Ising model on the checkerboard lattice, with J₁, J₂, J₃, J₄, J₅ and h

The infinite checkerboard lattice consists of the integer points (x, y) with x + y odd, with metric R² = x² + y². Only symmetries that also keep the grid of points with x and y both even count. Each site has a spin σ = ±1, and H = Σ J σᵢσⱼ − Σ h σᵢ, counting each pair once, with couplings labelled by symmetry class.

class | R² | example | pairs per site
1 | 2 | (1,0) to (0,1) | 2
2 | 4 | (−1,0) to (1,0) | 1
3 | 8 | (−1,0) to (1,2) | 2
4 | 10 | (3,0) to (0,1) | 4
5 | 16 | (−3,0) to (1,0) | 1

Bound the ground-state energy per site, E₀, for (J₁, J₂, J₃, J₄, J₅, h) = (8, 1, 3, −2, −1, 9), (10, 5, 2, −1, 1, 37), (6, −3, 2, −2, 1, 20) and (6, 5, 6, 1, 2, 54).

With spatial averages M = ⟨σ⟩ and C = ⟨σᵢσⱼ⟩, the energy per site is E = 2J₁C₁ + J₂C₂ + 2J₃C₃ + 4J₄C₄ + J₅C₅ − hM. An inequality that holds in every state of a small cluster can be averaged over all the cluster's symmetry images. That makes it a linear constraint on these moments in any configuration, periodic or not. Below, a, b, c, … are the values on a cluster's sites, in order, and brackets give the classes of their pairs. Each step adds a constraint that the last optimum violates, and minimizes E again. The steps were picked from a wider search, with the final certificate known.

For (8, 1, 3, −2, −1, 9), E = −9M + 16C₁ + C₂ + 6C₃ − 8C₄ − C₅. Term by term, E ≥ −41 at the moments (M, C₁, C₂, C₃, C₄, C₅) = (1, −1, −1, −1, 1, 1).
On the pair a (1,0), b (0,1) [in class 1], L₁ = ⟨(1−a)(1−b)⟩ = 1 − 2M + C₁ ≥ 0. It was −2 at the last optimum; now linear programming gives E ≥ −32 at (0, −1, −1, −1, 1, 1).
On the straight row a (0,−1), b (1,0), c (2,1) [ab, bc in class 1; ac in 3], ⟨(a+b+c)²⟩ = 3 + 4C₁ + 2C₃ ≥ 1, as the sum is odd, so L₂ = 1 + 2C₁ + C₃ ≥ 0. It was −2; now E ≥ −41/2 at (1/2, 0, −1, −1, 1, 1).
On (−1,0), (1,2) [in class 3], L₃ = ⟨(1−a)(1−b)⟩ = 1 − 2M + C₃ ≥ 0. It was −1; now E ≥ −61/3 at (1/3, −1/3, −1, −1/3, 1, 1).
On (0,−1), (3,0), (0,1) [ac in 2; ab, bc in 4], (a−b+c)² ≥ 1 gives L₄ = 1 + C₂ − 2C₄ ≥ 0. It was −2; now E ≥ −55/3 at (1/3, −1/3, 1, −1/3, 1, 1).
On (1,0), (3,0), (0,1) [ac in 1; ab in 2; bc in 4], (a−b+c)² ≥ 1 gives L₅ = 1 + C₁ − C₂ − C₄ ≥ 0. It was −4/3; now E ≥ −47/3 at (1/3, −1/3, 1/9, −1/3, 5/9, 1).
On (−3,0), (1,0), (0,1) [bc in 1; ac in 4; ab in 5], (b+c−a)² ≥ 1 gives L₆ = 1 + C₁ − C₄ − C₅ ≥ 0. It was −8/9; now E ≥ −133/9 at (1/3, −1/3, 1/9, −1/3, 5/9, 1/9).
On (0,−1), (3,0), (1,2) [bc in 3; ab, ac in 4], (b+c−a)² ≥ 1 gives L₇ = 1 + C₃ − 2C₄ ≥ 0. It was −4/9; now E ≥ −57/4 at (1/4, −1/2, 0, 0, 1/2, 0).
On the square a (0,−1), b (−1,0), c (1,0), d (0,1) [ab, ac, bd, cd in 1; ad, bc in 2], ⟨(a+b+c+d−1)²⟩ = 5 − 8M + 8C₁ + 4C₂ ≥ 1, so L₈ = 1 − 2M + 2C₁ + C₂ ≥ 0. It was −1/2; now E ≥ −13 at (1/3, −1/3, 1/3, −1/3, 1/3, 1/3).
The certificate is E + 13 = (11/4)L₂ + L₃ + (5/2)L₅ + L₆ + (9/4)L₇ + (7/2)L₈, in which no term is negative. From above, a search of periodic cells suggests σ = −1 only where y ≡ 0 mod 3 (6-site cell). Per cell 8 of 12, 2 of 6, 8 of 12, 8 of 24 and 2 of 6 pairs are antiparallel, which matches the optimum, so E₀ = −13.
Relative to the ordering energy (a uniformly random configuration’s energy minus this one’s), 13, the gap went 215%, 146%, 58%, 56%, 41%, 21%, 14%, 9.6%, 0, and dropping one constraint reopens it to 35% (L₂), 23% (L₅), 5.1% (L₆), 9.9% (L₇) or 9.6% (L₈). Dropping just L₃ costs nothing. As C₂ = 1/3 − (1/3)L₃ − (2/3)L₅ + (1/3)L₇ + (1/3)L₈, any configuration within ε of E₀ has 1/3 − (1/3)ε ≤ C₂ ≤ 1/3 + (4/27)ε.

For (10, 5, 2, −1, 1, 37), E = −37M + 20C₁ + 5C₂ + 4C₃ − 4C₄ + C₅. With L₁ to L₈, E ≥ −43/2 at (1/2, 0, 0, 0, 1/2, −1).
On (−3,0), (1,0) [in class 5], L₉ = ⟨(1−a)(1−b)⟩ = 1 − 2M + C₅ ≥ 0. It was −1; now E ≥ −41/2 at (1/2, 0, 0, 0, 1/2, 0).
The certificate is E + 41/2 = (21/2)L₁ + (9/4)L₃ + (1/4)L₄ + (7/4)L₇ + (19/4)L₈ + L₉. Take σ = −1 only at (3,0), (−2,1), (0,1), (3,2), with periods (4,4), (4,−4) (16-site 2√2×2√2 cell). Per cell 16 of 32, 8 of 16, 16 of 32, 16 of 64 and 8 of 16 pairs are antiparallel, which matches the optimum, so E₀ = −41/2.
Relative to the ordering energy, 41/2, the gap went 4.9%, 0, and dropping one constraint reopens it to 32% (L₁), 22% (L₃), 2.4% (L₄), 3.4% (L₇), 25% (L₈) or 4.9% (L₉). The simpler choice of σ = −1 only where y ≡ 0 mod 3 (6-site cell) has moments (1/3, −1/3, 1/3, −1/3, 1/3, 1/3), so the certificate's nonzero terms are L₄ = 2/3 and L₉ = 2/3, and it lies (1/4)·(2/3) + 2/3 = 5/6 above the lower bound.

For (6, −3, 2, −2, 1, 20), E = −20M + 12C₁ − 3C₂ + 4C₃ − 8C₄ + C₅. With L₁ to L₉, E ≥ −16 at (1/3, −1/3, 1/3, −1/3, 1/3, −1/3).
On a (−1,0), b (3,0), c (0,1), d (1,2) [ac, cd in 1; ad, bd in 3; bc in 4; ab in 5], ⟨(a+b+c+d−1)²⟩ = 5 − 8M + 4C₁ + 4C₃ + 2C₄ + 2C₅ ≥ 1, so L₁₀ = 2 − 4M + 2C₁ + 2C₃ + C₄ + C₅ ≥ 0. It was −2/3; now E ≥ −110/7 at (3/7, −1/7, 3/7, −1/7, 3/7, −1/7).
On a (0,−1), b (−1,0), c (1,0), d (3,0), e (0,1), f (2,1), g (1,2), add these lines, whose means follow the arrows:
  −2(b + d + e + f + g) → −10M
  ac + be + df + eg + fg − ab → 4C₁
  −(bc + cd) → −2C₂
  2(bg + dg) → 4C₃
  bf + de − (ad + ag) → 0, in class 4
  2bd → 2C₅
  ef − cg → 0, in a further class 2′, with R² = 4
Over 2⁷ states the least sum is −6, so L₁₁ = 3 − 5M + 2C₁ − C₂ + 2C₃ + C₅ ≥ 0. It was −2/7; now E ≥ −296/19 at (7/19, −5/19, 5/19, −1/19, 9/19, −5/19).
On a (0,−1), b (1,0), c (3,0), d (0,1) [ab, bd in 1; ad, bc in 2; ac, cd in 4], ⟨(a+b−c+d−1)²⟩ = 5 − 4M + 4C₁ − 4C₄ ≥ 1, so L₁₂ = 1 − M + C₁ − C₄ ≥ 0. It was −2/19; now E ≥ −31/2 at (1/2, 0, 1/2, 0, 1/2, 0).
The certificate is E + 31/2 = (15/2)L₁ + (9/4)L₅ + (5/2)L₇ + (1/4)L₉ + (3/4)L₁₁ + (3/4)L₁₂. Take σ = −1 only at (0,−1), (3,0), (0,1), (1,4), with periods (4,4), (4,−4) (16-site 2√2×2√2 cell). Per cell 16 of 32, 4 of 16, 16 of 32, 16 of 64 and 8 of 16 pairs are antiparallel, which matches the optimum, so E₀ = −31/2.
Relative to the ordering energy, 31/2, the gap went 3.2%, 1.4%, 0.51%, 0, and dropping one constraint reopens it to 16% (L₁), 6.5% (L₅), 3.2% (L₉), 1.4% (L₁₁) or 0.51% (L₁₂). Dropping just L₇ costs nothing. For general couplings the multipliers are (3h − 8J₁ − 3J₂ − 4J₃ − 4J₄ − 6J₅)/2 on L₁, (h − 4J₁ − 5J₂ − 4J₃ − 4J₄ − 2J₅)/4 on L₅, (h − 4J₁ − J₂ − 4J₄ − 2J₅)/2 on L₇, (2J₅ + h − 4J₁ − J₂ − 4J₃ − 4J₄)/4 on L₉, (4J₁ + J₂ + 4J₃ + 4J₄ + 2J₅ − h)/4 on L₁₁ and (20J₁ + 9J₂ + 4J₃ + 4J₄ + 10J₅ − 5h)/4 on L₁₂. Varying J₂ alone, the proof holds for −10/3 ≤ J₂ ≤ −2. Above −2 the structure is beaten by σ = −1 only where y ≡ 0 mod 3 (6-site cell), with moments (1/3, −1/3, 1/3, −1/3, 1/3, 1/3).

For (6, 5, 6, 1, 2, 54), E = −54M + 12C₁ + 5C₂ + 12C₃ + 4C₄ + 2C₅. With L₁ to L₁₂, E ≥ −37 at (1, 1, −1, 1, −1, 1).
On (−1,0), (1,0) [in class 2], L₁₃ = ⟨(1−a)(1−b)⟩ = 1 − 2M + C₂ ≥ 0. It was −2; now E ≥ −89/3 at (2/3, 1/3, 1/3, 1/3, −1, 1/3).
On the sites of L₄, (a+b+c)² ≥ 1 gives L₁₄ = 1 + C₂ + 2C₄ ≥ 0. It was −2/3; now E ≥ −143/5 at (3/5, 1/5, 1/5, 1/5, −3/5, 1/5).
On a (0,−1), b (−1,0), c (1,0), d (3,0), e (0,1) [ab, ac, be, ce in 1; ae, bc, cd in 2; ad, de in 4; bd in 5], ⟨(a+b+c+d+e−2)²⟩ = 9 − 20M + 8C₁ + 6C₂ + 4C₄ + 2C₅ ≥ 1, so L₁₅ = 4 − 10M + 4C₁ + 3C₂ + 2C₄ + C₅ ≥ 0. It was −8/5; now E ≥ −27 at (1, 1, 1, 1, −1, 1).
On (3,0), (0,1) [in class 4], L₁₆ = ⟨(1−a)(1−b)⟩ = 1 − 2M + C₄ ≥ 0. It was −2; now E ≥ −127/5 at (3/5, 1/5, 1/5, 1/5, 1/5, 1/5).
On a (0,−1), b (−1,0), c (1,0), d (3,0), e (0,1), f (2,1), g (−1,2), k (1,2), l (3,2), m (0,3), add:
  −6(d + l) − 7(b + c + e + f + g + k) − 12(a + m) → −78M
  2(ab + ac + gm + km) + be + ce + cf + df + eg + ek + fk + fl → 16C₁
  2(ae + em) + bc + gk → 6C₂
  2(af + cl + dk + fm) + bk + cg → 10C₃
  3(ad + lm) + 2(ag + ak + bm + cm) + bf + de + el + fg → 18C₄
  3am + 2(bd + gl) → 7C₅
  bg + ck + ef − 3dl → 0, in class 2′
Over 2¹⁰ states the least sum is −33, so L₁₇ = 33 − 78M + 16C₁ + 6C₂ + 10C₃ + 18C₄ + 7C₅ ≥ 0. It was −12/5; now E ≥ −227/9 at (5/9, 1/9, 1/9, 1/9, 1/3, 1/9).
The certificate is E + 227/9 = (148/27)L₁ + (304/27)L₃ + (4/27)L₉ + (5/9)L₁₃ + (4/3)L₁₅ + (2/27)L₁₇. Take σ = −1 only at (3,0), (0,1), (3,2), (3,4), with periods (6,0), (0,6) (18-site 3×3 cell). Per cell 16 of 36, 8 of 18, 16 of 36, 24 of 72 and 8 of 18 pairs are antiparallel, which matches the optimum, so E₀ = −227/9.
Relative to the ordering energy, 227/9, the gap went 47%, 18%, 13%, 7.0%, 0.70%, 0, and dropping one constraint reopens it to 4.8% (L₁), 21% (L₃), 0.37% (L₉), 1.1% (L₁₃), 1.8% (L₁₅) or 0.70% (L₁₇). As C₅ = 1/9 − (20/27)L₁ + (10/27)L₃ + (25/27)L₉ − (7/9)L₁₃ + (1/3)L₁₅ − (1/27)L₁₇, any configuration within ε of E₀ has 1/9 − (7/5)ε ≤ C₅ ≤ 1/9 + (25/4)ε.

The searches whose results were kept took 1 s.